Ground-state bootstrap of coupled anharmonic modes

On the whole of ℝ², with ħ = 1, H = ½(p_x² + p_y²) + V and
  V = x² + 0.5y² + 0.5y⁴ + 0.25x²y + 0.1x²y² − 0.25xy.
Bound the ground energy E₀ on both sides.

Bounds, including derived ones, are rounded outwards (lower ones down, upper ones up). Widths and growth factors come from the printed numbers, and keep two significant digits.

The partial derivatives of V are
  V_x = 0.2xy² + 0.5xy + 2x − 0.25y
  V_y = 0.2x²y + 2y³ + 0.25x² − 0.25x + y
Stationarity, ⟨[H, O]⟩ = 0, gives
  O = xp_x: ⟨p_x²⟩ = 0.2⟨x²y²⟩ + 0.5⟨x²y⟩ + 2⟨x²⟩ − 0.25⟨xy⟩
  O = yp_y: ⟨p_y²⟩ = 0.2⟨x²y²⟩ + 2⟨y⁴⟩ + 0.25⟨x²y⟩ − 0.25⟨xy⟩ + ⟨y²⟩
  O = p_x: 0.2⟨xy²⟩ + 0.5⟨xy⟩ + 2⟨x⟩ − 0.25⟨y⟩ = 0
  O = p_y: 0.2⟨x²y⟩ + 2⟨y³⟩ + 0.25⟨x²⟩ − 0.25⟨x⟩ + ⟨y⟩ = 0
So E₀ = ⟨ε⟩, with ε = 0.3x²y² + 1.5y⁴ + 0.625x²y + 2x² − 0.5xy + y².

Every state has ⟨O†O⟩ ≥ 0, and the ground state also has ⟨O†[H, O]⟩ ≥ 0, as O cannot lower its energy. For O = ∂_x + W, with a polynomial W, these are ⟨P⟩ ≥ 0 and ⟨N⟩ ≥ 0, where
  P = xV_x + W² − W_x, N = ½V_xx − 2WV_x + 0.5|∇W|², and likewise in the other variables.

From below:
  O = ∂_x + 1.4x − 0.1y + 0.2xy: P₁ = 0.24x²y² + 1.06x²y − 0.04xy² + 3.96x² − 0.53xy + 0.01y² − 0.2y − 1.4
  O = ∂_y + 0.1 − 0.1x + 1.3y: P₂ = 0.2x²y² + 2y⁴ + 0.25x²y + 0.01x² − 0.51xy + 2.69y² − 0.02x + 0.26y − 1.29
  ε − 0.5P₁ − 0.5P₂ = 0.08x²y² + 0.5y⁴ − 0.03x²y + 0.02xy² + 0.015x² + 0.02xy − 0.35y² + 0.01x − 0.03y + 1.345
This equals 1.253 + vᵀGv, where the positive pivots of G's Gaussian elimination show that it is a sum of squares:
  v = (y², xy, y, x, 1), G = [0.5, 0, 0, −0.007, −0.19; 0, 0.08, 0.017, −0.015, 0.009; 0, 0.017, 0.03, 0.001, −0.015; −0.007, −0.015, 0.001, 0.015, 0.005; −0.19, 0.009, −0.015, 0.005, 0.092], pivots ≈ 0.50, 0.080, 0.026, 0.011, 0.0040
Hence E₀ ≥ 1.253.

From above:
  O = ∂_x + 1.5x: N₃ = −0.6x²y² − 1.5x²y − 6x² + 0.75xy + 0.1y² + 0.25y + 2.125
  O = ∂_y + 2.1y: N₄ = −0.84x²y² − 8.4y⁴ − 1.05x²y + 0.1x² + 1.05xy − 1.2y² + 2.705
  −ε − 0.35N₃ − 0.26N₄ − 0.01V_x + 0.04V_y = 0.1284x²y² + 0.684y⁴ + 0.181x²y − 0.002xy² + 0.08y³ + 0.084x² − 0.0405xy − 0.723y² − 0.03x − 0.045y − 1.44705
This equals −1.65 + vᵀGv:
  v = (y², xy, y, x, 1), G = [0.684, 0, 0.04, 0.012, −0.366; 0, 0.1284, −0.013, 0.0905, −0.0104; 0.04, −0.013, 0.009, −0.00985, −0.0225; 0.012, 0.0905, −0.00985, 0.084, −0.015; −0.366, −0.0104, −0.0225, −0.015, 0.20295], pivots ≈ 0.68, 0.13, 0.0053, 0.020, 0.0052
Hence E₀ ≤ 1.65.

Give weight 1 to x and y and weight 2 to each momentum. Both conditions, for all O up to a total weight, and stationarity, for products of two such O, form a semidefinite program in the moments. Its least and greatest ⟨H⟩ bound E₀, and its duals are checked exactly. The width between the bounds is relative to the zero-point energy, E₀ − min V ≈ 1.41.

constraints | free moments | lower | upper | width | seconds
⟨V⟩ with position moments only | 14 | −0.0001 | none | — | 0.03
weight 2, without ⟨O†[H, O]⟩ ≥ 0 | 11 | 1.29 | none | — | 0.05
weight 2 (8 operators) | 16 | 1.29 | 1.61 | 0.23 | 0.08
weight 3 (16 operators) | 34 | 1.40874 | 1.4176 | 0.0063 | 0.2
weight 4 (30 operators) | 51 | 1.4093586 | 1.409384 | 1.8×10⁻⁵ | 0.9
weight 5 (50 operators) | 84 | 1.40935977 | 1.40935979 | 1.4×10⁻⁸ | 6

Trial states give E₀ ≤ 1.4126 (Hartree product) and E₀ ≤ 1.40935978 (44 oscillator states a variable). The bootstrap's upper bound passes the first at weight 4.

With constraints left out at weight 4, each bound's distance from the opposite end of the best interval, [1.40935977, 1.40935978], grows by the factor in brackets:

restriction | lower | upper
momenta appear in no product | 1.4072 (×1800) | 1.59 (×7500)
⟨O†O⟩ only without momenta | 1.384 (×21000) | 1.4146 (×220)
⟨O†[H, O]⟩ ≥ 0 only to weight 3, stationarity kept | 1.40875 (×520) | 1.4172 (×320)
no O of weight 4 acts on x | 1.4093508 (×7.6) | 1.41005 (×28)
no O of weight 4 acts on y | 1.40874 (×530) | 1.4169 (×310)

The same constraints bound other means. The further columns are uncertified.

mean of | certified at weight 4 | a loose optimum at weight 2, without ⟨O†[H, O]⟩ ≥ 0 | Hartree product state
x | [−0.008040, −0.008033] | −0.0092 | −0.0040
y | [−0.03253, −0.03246] | −0.027 | −0.032
x² | [0.35258, 0.35259] | 0.36 | 0.35
y² | [0.30482, 0.30490] | 0.38 | 0.30
xy | [0.01755, 0.01757] | 0.025 | 0.00013
x⁴ | [0.37381, 0.37382] | not fixed | 0.37
p_x² | [0.71242, 0.71244] | 0.70 | 0.71

The covariance of x and y is in [0.01728, 0.01731], so they are correlated. The variance of x is at least 0.352, so the dipole sum rule makes its polarizability at least 4 × 0.352² ≥ 0.495. The harmonic approximation min V + ½Σω, with min V ≈ 0 and ω ≈ 0.97, 1.43, gives 1.2, which is provably too low.